The best order of 8 unequal line charges on a ring

8 classical particles move on a circle of radius 1: 6 of kind A (charge q = 1), 1 of kind B (charge q = 2) and 1 of kind C (charge q = 9). A pair at chord distance r adds −qq′ ln r. Find the order in the ground state, and enclose its energy E₀.

Bounds, including the cost of other orders, are rounded outwards (lower ones down, upper ones up), and the closest rival's energy down and its slack up. Percentages come from the printed bounds.

Clusters first. Each pair is best off diametrically opposite, which gives AA 15 × (−0.6931), AB 6 × (−1.3863), AC 6 × (−6.2383), BC 1 × (−12.4766). So E₀ ≥ −68.63. The sum of a triple's three such pair energies has the minimum (certified as below) AAA −1.648 (×20), AAB −2.807 (×15), AAC −11.878 (×15), ABC −17.882 (×6). Each pair lies in 6 triples, and dividing the total by 6 gives E₀ ≥ −60.09. The 70 clusters of 4, divided by 15, give −54.27. The 56 clusters of 5, divided by 20, give −49.87.

In a fixed cyclic order a pair's angle θ stays between 0 and 2π, and with r = 2 sin(θ/2) its energy has a second derivative of at least (1/4)qq′. Under shifts δ with Σqδ = 0, the pairs' Taylor terms ½ × (1/4)qq′(δ − δ′)² add up to (17/8)Σqδ², as Σq = 17. So trial angles with net torques G (per radian) bound their whole order by E ≥ E_trial − Σ (2/17)G²/q. Take AAABAAAC at 0, 28, 54, 89, 124, 150, 178, 269 degrees. For each later particle, a row gives the distance, the pair energy and the torque on that particle, each calculated from the angles.
A₁ | 0.484, 0.726, 2.005 | 0.908, 0.0965, 0.981 | 1.402, −0.6755, 1.018 | 1.766, −0.5687, 0.266 | 1.932, −0.6585, 0.134 | 2, −0.693, 0.009 | 1.427, −3.197, −4.422
A₂ | 0.45, 0.7987, 2.166 | 1.015, −0.0299, 1.698 | 1.486, −0.3963, 0.45 | 1.749, −0.5592, 0.277 | 1.932, −0.6585, 0.134 | 1.723, −4.898, −2.651
A₃ | 0.601, 1.017, 3.172 | 1.147, −0.1373, 0.714 | 1.486, −0.3963, 0.45 | 1.766, −0.5687, 0.266 | 1.907, −5.8118, −1.419
B₄ | 0.601, 1.017, 3.172 | 1.015, −0.0299, 1.698 | 1.402, −0.6755, 1.018 | 2, −12.4766, 0
A₅ | 0.45, 0.7987, 2.166 | 0.908, 0.0965, 0.981 | 1.907, −5.8118, 1.419
A₆ | 0.484, 0.726, 2.005 | 1.723, −4.898, 2.651
A₇ | 1.427, −3.197, 4.422
particle | G | slack
A₁ | 0.009 | 9.5×10⁻⁶
A₂ | −0.069 | 0.00056
A₃ | −0.036 | 0.00015
B₄ | 0 | 0
A₅ | 0.036 | 0.00015
A₆ | 0.069 | 0.00056
A₇ | −0.009 | 9.5×10⁻⁶
C₈ | 0 | 0
The rows' pair energies sum to −4.9702 − 5.7432 − 5.8971 − 12.165 − 4.9166 − 4.172 − 3.197. The minimum for AAABAAAC is therefore in [−41.0626, −41.0610].

trial for AAABAAAC | lower | upper | gap/(Σ_pairs qq′)
equal spacing | −57 | −32 | 25%
equilibrium rounded to 5° | −41.105 | −41.047 | 0.059%
equilibrium rounded to 1° | −41.0626 | −41.0610 | 0.0016%
equilibrium rounded to 0.1° | −41.061670 | −41.061601 | 7.0×10⁻⁵%
Here Σ_pairs qq′ = 99. Measured from the final upper bound, the cluster bounds leave 28%, 19%, 13% and 8.9%.

The closest rival, AAAABAAC, taken at 0, 27.6, 53.3, 78.7, 113.7, 149.8, 178, 269.2, has the torques −0.001, 0.002, 0.001, −0.008, −0.0003, 0.005, 0.002, −0.001, so it can't go below its energy less its slack, −41.05368 − 0.00002 = −41.0537. Certifying all 4 orders (up to rotation and reflection) at their equilibria, in interval arithmetic, took 0.01 s.
rank | order | spacings, each to the nearest degree | E, at least
1 | AAABAAAC | 28, 26, 35, 35, 26, 28, 91, 91 | −41.061618
2 | AAAABAAC | 28, 26, 25, 35, 36, 28, 91, 91 | −41.05368
3 | AAAAABAC | 28, 26, 25, 25, 35, 39, 92, 91 | −41.0249
4 | AAAAAABC | 28, 26, 25, 25, 25, 37, 105, 91 | −40.950
The first equilibrium's energy is at most −41.061617. So −41.061618 ≤ E₀ ≤ −41.061617, and the ground state is AAABAAAC. Any inequivalent order costs at least 0.0079 more, about 0.0080% of Σ_pairs qq′.